The monomer–dimer gas on the square lattice with third neighbours

The infinite square lattice with third neighbours has a site at each integer (r₁,r₂). Sites that differ by (1,0) or (0,1) share a bond of type 1, and those that differ by (2,0) or (0,2) share a bond of type 2. Dimers cover bonds, no two sharing a site, with activity z on type 1 and 2z on type 2, where z = 1. Bound the pressure p = lim (ln Z)/N per site.

Bounds are rounded outwards (lower ones down, upper ones up), and the gaps between them come from the printed numbers.

By Heilmann–Lieb the matching polynomial's roots are real, with squares x ≤ 4×11 = 44, as a path continues along bonds of total weight at most 11. So p is the mean of g(x) = ½ ln(1 + x), whose derivatives alternate in sign. By Godsil, ⟨xᵏ⟩ counts closed walks of length 2k on the tree of self-avoiding paths, each outward step weighted by its activity over z.

From any site, the paths of 1, 2, … steps weigh 12, 124, 1260, 12548, 124036, and the closed walks of 2, 4, … steps 12, 12² + 4×11 + 4×2×10 = 268, 12³ + 2×12×124 + 4×11² + 4×2×10² + 1260 = 7248, then 215524 and 6782792.
With two rings of 3 bonds per cell, of total weight 4, the mean first departs from that on the tree of all non-reversing paths at k = 3: 7272 − 6×4 = 7248.

For k = 0, 1, …, the moments mₖ = ⟨xᵏ⟩ begin 1, 12, 268, 7248, 215524, 6782792, 221662336, 7440848280. The means of (44 − x)xᵏ begin 32, 260, 4544, 103388, 2700264, 76780512.

A Gauss, Radau or Lobatto rule replaces the spectrum by a few weighted nodes with the same moments up to order K, fixing none, one or both ends of x's range as nodes. The others are the roots of a polynomial that is orthogonal under the weight which vanishes at those ends. The rule integrates a Hermite interpolant of g, whose remainder has one sign, so rules with a node at 0 give lower bounds and the others upper bounds.
K = 1: Lobatto gives (8/11) g(0) + (3/11) g(44), so p ≥ 0.519.
   Gauss gives g(12), so p ≤ 1.283.
K = 2: Radau gives (31/67) g(0) + (36/67) g(67/3), so p ≥ 0.846.
   Radau gives (256/287) g(65/8) + (31/287) g(44) ≈ 0.986 + 0.206, so p ≤ 1.192.
K = 3: Lobatto gives 0.3892 g(0) + 0.5609 g(1136/65) + 0.049937 g(44) ≈ 0 + 0.8179 + 0.0950, so p ≥ 0.912.
   Gauss, from the roots of 31x² − 1008x + 3788, gives 0.6786 g(4.336) + 0.3214 g(28.18) ≈ 0.5681 + 0.5421, so p ≤ 1.111.
K = 4: Radau, from the roots of 947x² − 40239x + 326683, gives 0.2988 g(0) + 0.49105 g(10.930) + 0.21016 g(31.561) ≈ 0 + 0.6087 + 0.3660, so p ≥ 0.974.
   Radau, from the roots of 1621x² − 44312x + 129853, gives 0.6046 g(3.338) + 0.3707 g(24.00) + 0.02468 g(44) ≈ 0.444 + 0.597 + 0.047, so p ≤ 1.088.
K = 5: Lobatto, from the roots of 389559x² − 14517098x + 98807567, gives 0.2663 g(0) + 0.4635 g(8.961) + 0.25765 g(28.304) + 0.012585 g(44) ≈ 0 + 0.5327 + 0.4351 + 0.0240, so p ≥ 0.991.
   Gauss, from the roots of 97611x³ − 5118446x² + 65240931x − 118632172, gives 0.4927 g(2.174) + 0.3606 g(16.62) + 0.14671 g(33.646) ≈ 0.2845 + 0.5173 + 0.2601, so p ≤ 1.062.

Gaps are relative to the last row's midpoint, p ≈ 1.03.
K | p ≥ | p ≤ | gap/p
6 | 1.010 | 1.054 | 4.3%
7 | 1.016 | 1.045 | 2.8%
8 | 1.023 | 1.042 | 1.8%
9 | 1.025 | 1.038 | 1.3%
These rules and 9 exact moments took 1 s. The Mayer series begins 6 − 67 + 1208 − 53881/2 ≈ −25794, with growing terms. Over a range of z, K = 8 gives:
z | p ≥ | p ≤
1/4 | 0.5623 | 0.5634
1/2 | 0.7788 | 0.7843
1 | 1.023 | 1.042
2 | 1.285 | 1.329
4 | 1.559 | 1.640
10 | 1.929 | 2.074

The covered share of the sites is ρ = ⟨zx/(1 + zx)⟩. Its derivatives in x alternate too, and the rules without the top node are Padé approximants. These are the first few.
ρ ≤ 12z/(1 + 12z) ≤ 0.9231
ρ ≥ 36z/(3 + 67z) ≥ 0.5142
ρ ≤ (372z + 3788z²)/(31 + 1008z + 3788z²) ≤ 0.8619
ρ ≥ (11364z + 229072z²)/(947 + 40239z + 326683z²) ≥ 0.6535
ρ ≤ (1171332z + 35261604z² + 118632172z³)/(97611 + 5118446z + 65240931z² + 118632172z³) ≤ 0.8201
K = 9 gives 0.740 ≤ ρ ≤ 0.780. The Bethe approximation, which ignores rings, gives p ≈ 1.0322, and that is not excluded by the bounds.